Making a bootstrap see the offset charge of a loop of four Josephson junctions

Superconducting islands 1, 2 and 3 and the ground, 0, are joined by the junctions 1–0, 1–3, 2–0 (area 0.5) and 2–3 (area 0.5, flux phase π). A junction of the default area, 1, has capacitance C and Josephson energy 0.25, in units of e²/2C. H = 4(n − g)ᵀc⁻¹(n − g) + V, where c is the capacitance matrix in units of C, nⱼ = −i ∂/∂φⱼ counts Cooper pairs, with no cut-off, the offset charges are g = (0.5, 0.75, 0.25), and
  V = −0.25 cos φ₁ − 0.125 cos φ₂ − 0.25 cos(φ₁ − φ₃) + 0.125 cos(φ₂ − φ₃).
Bound the ground energy E₀.

Bounds, including those on the charging energy, ε and the shift, are rounded outwards (lower ones down, upper ones up). Gaps and percentages come from the printed numbers.

Here c = [2, 0, −1; 0, 1, −0.5; −1, −0.5, 1.5], so the charging energy at g = 0 is (10n₁² + 8n₁n₂ + 16n₁n₃ + 16n₂² + 16n₂n₃ + 16n₃²)/3. With the offsets it is (20n₁² + 16n₁n₂ + 32n₁n₃ + 32n₂² + 32n₂n₃ + 32n₃² − 40n₁ − 64n₂ − 56n₃ + 41)/6. With uⱼ = exp(iφⱼ), n − g has the same commutators as n, so squares alone can't prove more than the ground energy at g = 0. But charges are integers, which makes each of these products P nonnegative:
  n₁(n₁ − 1), n₂(n₂ − 1), n₃(n₃ − 1), (n₁ + n₂ − 1)(n₁ + n₂ − 2), (n₁ + n₃)(n₁ + n₃ − 1), (n₂ + n₃ − 1)(n₂ + n₃ − 2), (n₁ − n₃)(n₁ − n₃ − 1), (n₁ − n₂)(n₁ − n₂ + 1), (n₂ − n₃)(n₂ − n₃ − 1), (n₁ + n₂ + n₃ − 1)(n₁ + n₂ + n₃ − 2)

Subtracting
  0.5n₁(n₁ − 1) + n₂(n₂ − 1) + 0.6n₃(n₃ − 1) + 0.3(n₁ + n₃)(n₁ + n₃ − 1) + 1.6(n₁ + n₂ + n₃ − 1)(n₁ + n₂ + n₃ − 2)
leaves the charging energy (28n₁² − 16n₁n₂ + 46n₁n₃ + 82n₂² + 64n₂n₃ + 85n₃² − 32n₁ − 146n₂ − 109n₃ + 109)/30, which is at least 0.802 for all real n. Its offset can only raise the energy, so E₀ ≥ 0.802 + min ε, where ε is the local energy of any exp F under (28n₁² − 16n₁n₂ + 46n₁n₃ + 82n₂² + 64n₂n₃ + 85n₃²)/30 + V. Take
  F = 0.22 cos φ₁ + 0.04 cos φ₂ + 0.11 cos(φ₁ − φ₃) − 0.03 cos(φ₂ − φ₃)
  ∂₁F = −0.22 sin φ₁ − 0.11 sin(φ₁ − φ₃)
  ∂₂F = −0.04 sin φ₂ + 0.03 sin(φ₂ − φ₃)
  ∂₃F = 0.11 sin(φ₁ − φ₃) − 0.03 sin(φ₂ − φ₃)
  ε = (−23898 − 26800 cos φ₁ − 9400 cos φ₂ − 1220 cos φ₃ + 13552 cos 2φ₁ − 1408 cos(φ₁ + φ₂) − 2600 cos(φ₁ − φ₃) + 2860 cos(φ₁ − φ₂) + 1312 cos 2φ₂ + 13200 cos(φ₂ − φ₃) + 2420 cos(2φ₁ − φ₃) + 572 cos(φ₁ + φ₂ − φ₃) − 4092 cos(φ₁ − φ₂ + φ₃) + 3520 cos(φ₁ − φ₂ − φ₃) − 1200 cos(2φ₂ − φ₃) + 8107 cos(2φ₁ − 2φ₃) − 1452 cos(φ₁ + φ₂ − 2φ₃) + 927 cos(2φ₂ − 2φ₃))/600000
A sum of squares proves ε ≥ −0.12, so E₀ ≥ 0.682. On the charge states (0, 1, 0), (0, 1, 1), (1, 0, 0), (1, 1, 0), (2, 1, −1), (2, 1, 0),
  H = [1.5, 0, 0, −0.125, 0, 0; 0, 17/6, 0, −0.125, 0, 0; 0, 0, 3.5, −0.0625, 0, 0; −0.125, −0.125, −0.0625, 5/6, −0.125, −0.125; 0, 0, 0, −0.125, 5.5, 0; 0, 0, 0, −0.125, 0, 41/6],
and the vector (0.18, 0.06, 0.02, 1, 0.03, 0.02) gives E₀ ≤ 0.7962.

Level L imposes ⟨O†O⟩ ≥ 0 on products of up to L of V's exponentials, or up to L − 1 and one charge, and ⟨O†PO⟩ ≥ 0 on products of up to L − 1. The duals are checked exactly. The gap is the distance to the best upper bound, relative to the shift E₀(g) − E₀(0) ≈ 0.815.

L | free moments | lower bound without P | with P | gap | seconds
1 | 38 | −0.043 | 0.727 | 0.082 | 0.06
2 | 340 | −0.02164 | 0.79345 | 2.3×10⁻⁴ | 8

A trial state with all |nⱼ| ≤ 9 gives E₀ ≤ 0.79364. At g = 0, the last bound without P and a similar trial state put E₀(0) in [−0.02164, −0.02160], so the shift lies in [0.81505, 0.81528].

kept at level 2 (selected cases) | lower bound | part of the full gain
no P | −0.0217 | 0%
only ⟨P⟩ ≥ 0 | 0.7702 | 97.2%
only single islands' P | 0.6927 | 87.6%
only P = n₁(n₁ − 1) | 0.4402 | 56.7%
only P = n₂(n₂ − 1) | 0.2278 | 30.6%
only P = n₃(n₃ − 1) | 0.1431 | 20.2%
only P = (n₁ + n₂ − 1)(n₁ + n₂ − 2) | 0.0608 | 10.1%
only P = (n₁ + n₃)(n₁ + n₃ − 1) | 0.1431 | 20.2%
only P = (n₂ + n₃ − 1)(n₂ + n₃ − 2) | −0.0217 | 0%
only P = (n₁ + n₂ + n₃ − 1)(n₁ + n₂ + n₃ − 2) | 0.6062 | 77.0%
everything | 0.7934 | 100%

The last optimum without P has ⟨n⟩ = g, and its least ⟨P⟩ is ⟨(n₁ + n₂ + n₃ − 1)(n₁ + n₂ + n₃ − 2)⟩ = −0.25, which no integer charge allows.

As the first offset varies, with the products P shifted to follow it:

g₁ | E₀, from level 2 and a trial state
0 | [0.310335, 0.310377]
0.2 | [0.572172, 0.572251]
0.4 | [0.99192, 0.99208]
0.6 | [0.571277, 0.571368]
0.8 | [0.310035, 0.310079]